A two-dimensional donor with Rashba and Dresselhaus couplings, in an in-plane Zeeman field

In effective atomic units, H = ½p² + 0.75σ_xp_y − 1.25σ_yp_x − σ_x − 1/r, with Pauli matrices σ. The Rashba and Dresselhaus constants are 1 and −0.25, with x along [110]. Enclose E, the lowest level with odd parity under x → −x combined with σ_x, in the 2D continuum.

Bounds, including intermediate ones, are rounded outwards (lower ones down, upper ones up). Gaps and percentages come from the printed numbers.

Without the attraction, H₀ has the lowest band ½p² − √((0.75p_y − 1)² + (1.25p_x)²). At its minimum the spin lies along the field, and the energy is E₀ = −0.75²/2 − 1 = −41/32. Below, a label (m, spin) stands for its normalized projection on the mirror sector, so that m = 0 with ↑ has the spinor (|↑⟩ − |↓⟩)/√2.

Absorbing the coupling into a matrix gauge field costs at most (0.5625 + 1.5625)/2, so the diamagnetic inequality gives E ≥ −2 − 1.0625 − 1 = −4.0625. Giving 0.31p² to the attraction puts its lowest level in this sector, n = 1/2, at −2/0.62. Then the band of H₀ − 0.31p² starts at −1.25²/0.76 − 0.38·1²/2 ≥ −2.246. Together, E ≥ −5.472. From above, the trial function e^(−λr) with n, m, spin = 1/2, 0, ↑ has ⟨H⟩ = 0.5λ² − 2λ + 1, and λ = 2 gives E ≤ −1.

To prove E ≥ ε, show that H − ε has no negative eigenvalue. For a share t of the kinetic energy, write H − ε = [t(p² + λ²)/2 − 1/r] + W. The bracket is diagonal in the Sturmians, which are Coulomb functions with the common exponent λ and ⟨1/r⟩ = 1. Its entries are tλn − 1, with n = radial nodes + |m| + ½, so only the first few are negative. If W ≥ 0, then W ≥ WP(PWP)⁻¹PW for any projector P (Aronszajn), and with P on a few Sturmians that leaves a finite matrix. For one function φ, with w = ⟨s, Wφ⟩ on each Sturmian s, the determinant changes sign, so that one negative eigenvalue is lifted, if ⟨φ, Wφ⟩ + Σw²/(tλn − 1) < 0. Sturmians left out of a table have w = 0.

Take t = 0.44, λ = 2.5 and ε = −3.09. Then the band of H₀ − 0.22p² starts at −1.25²/1.12 − 0.56·1²/2 ≥ −1.67509. That is at least ε + tλ²/2 = −1.715, so W ≥ 0. For the single Sturmian φ with n, m, spin = 1/2, 0, ↑,
  Wφ = [0.7/r − 0.035 + 0.75σ_xp_y − 1.25σ_yp_x − σ_x]φ.
The table has each operator's element between s and φ at λ = 1. By scaling, w is their sum with the weights −0.035/2.5 = −0.014, 0.75, −1.25 and −1/2.5 = −0.4, plus 0.7 for s = φ.
s (n, m, spin) | overlap | σ_xp_y | σ_yp_x | σ_x | w | tλn − 1 | w²/(tλn − 1)
1/2, 0, ↑ | 1/2 | 0 | 0 | −1/2 | 0.8930 | −0.45 | −1.772
3/2, 0, ↑ | −1/2 | 0 | 0 | 1/2 | −0.1930 | 0.65 | 0.05731
3/2, 1, ↑ | 0 | −√2/4 | −√2/4 | 0 | 0.1768 | 0.65 | 0.04809
3/2, 1, ↓ | 0 | √2/4 | −√2/4 | 0 | 0.7071 | 0.65 | 0.7692
The last column and ⟨φ, Wφ⟩ = 0.8930 add up to −0.0044 < 0. That lifts the bracket's only negative entry, so E ≥ −3.09.

A mixture φ = Σ c·s does better, at t = 0.45, λ = 2 and ε = −2.69. Then the band of H₀ − 0.225p² starts at −1.25²/1.1 − 0.55·1²/2 = −373/220. That covers ε + tλ²/2 = −1.79. With ⟨X⟩ for ⟨s, Xφ⟩ at λ = 2,
  w = ⟨s, Wφ⟩ = 1.1·n·c + 0.69⟨1⟩ + 0.75⟨σ_xp_y⟩ − 1.25⟨σ_yp_x⟩ − ⟨σ_x⟩.
s (n, m, spin) | c | ⟨1⟩ | ⟨σ_xp_y⟩ | ⟨σ_yp_x⟩ | ⟨σ_x⟩ | w | tλn − 1 | w²/(tλn − 1)
1/2, 0, ↑ | 8 | 1.7500 | −0.35355 | 1.0607 | −1.7500 | 5.7665 | −0.55 | −60.459
3/2, 0, ↑ | 1 | −1.2500 | 0 | 0 | 1.2500 | −0.46250 | 0.35 | 0.61116
3/2, 1, ↑ | −1 | −0.750000 | −2.82843 | −2.82843 | −1.50000 | 0.74672 | 0.35 | 1.5931
3/2, 1, ↓ | −2 | −1.5000 | 2.8284 | −2.8284 | −0.75000 | 2.0718 | 0.35 | 12.264
5/2, 0, ↑ | 0 | −0.500000 | 0.353553 | −1.06066 | 0.500000 | 0.74599 | 1.25 | 0.44520
5/2, 1, ↑ | 0 | 0.43301 | −0.61237 | −0.61237 | 0.86603 | −0.26107 | 1.25 | 0.0545
5/2, 1, ↓ | 0 | 0.86603 | 0.61237 | −0.61237 | 0.43301 | 1.3893 | 1.25 | 1.5441
5/2, 2, ↑ | 0 | 0 | −1.73205 | −1.73205 | 0 | 0.86603 | 1.25 | 0.60001
5/2, 2, ↓ | 0 | 0 | −0.86603 | 0.86603 | 0 | −1.7321 | 1.25 | 2.4001
Here Σ cw = 40.78 and the last column sums to −40.95. Their total is negative, so E ≥ −2.69.

Now P takes all Sturmians with n ≤ N. The upper bound is Rayleigh–Ritz's in the same shells, with its own λ, and both are checked in interval arithmetic.
N | functions | λ | t | lower | upper | gap/binding | seconds, given λ
1/2 | 1 | 2.3 | 0.49 | −3.09 | −1.0 | 1.7 | 0.009
3/2 | 4 | 2.2 | 0.41 | −2.63 | −2.36 | 0.22 | 0.009
5/2 | 9 | 2.2 | 0.39 | −2.5296 | −2.504 | 0.021 | 0.009
9/2 | 25 | 2.2 | 0.387 | −2.52036 | −2.52000 | 2.9e-4 | 0.01
13/2 | 49 | 2.2 | 0.387 | −2.5202366 | −2.5202320 | 3.7e-6 | 0.02
19/2 | 100 | 2.2 | 0.38 | −2.5202350598 | −2.5202350521 | 6.2e-9 | 0.02
The binding energy obeys 1.2389850521 ≤ E₀ − E ≤ 1.2389850598, and relative gaps use its lower end. The earlier lower bounds fall short of the best upper one by 124% (diamagnetic inequality), 238% (shared kinetic energy), 46% (one-function projection) and 14% (mixture).

Perturbation theory from −2 adds 1 at first order, and −1.0625 (|m| = 1) at second order. Its total, −2.063, is above the best upper bound by 37% of the binding energy.

Keeping only the lowest angular momenta, at N = 9/2 and the same λ, with t searched afresh:
max abs(m) | its weight in ψ at N = 19/2 (uncertified) | lower | upper
0 | 0.5262 | −3.02 | −1.0
1 | 0.4355 | −2.597 | −2.40
2 | 0.0363 | −2.5239 | −2.5157
3 | 0.0018 | −2.52071 | −2.5191

The best Ritz function's moments (uncertified), with the first trial's in brackets, are ⟨1/r⟩ ≈ 3.19 (4.00), ⟨r⟩ ≈ 0.659 (0.500), ⟨σ_xp_y⟩ ≈ −0.344 (0), ⟨σ_yp_x⟩ ≈ 1.47 (0) and ⟨σ_x⟩ ≈ −0.122 (−1.00).

Other levels, bounded the same way:
sector | level | lower | upper | level − E ≥ | ≤
even mirror parity | 1 | −3.7375 | −3.7374 | −1.2173 | −1.2171

Varying a factor on the coupling:
factor | E₀ | binding at least | at most
0.3 | −1.025 | 0.3584 | 0.3585
0.7 | −1.138 | 0.8111 | 0.8112
1 | −41/32 | 1.2389 | 1.2390
1.4 | −2801/1568 | 1.6716 | 1.6717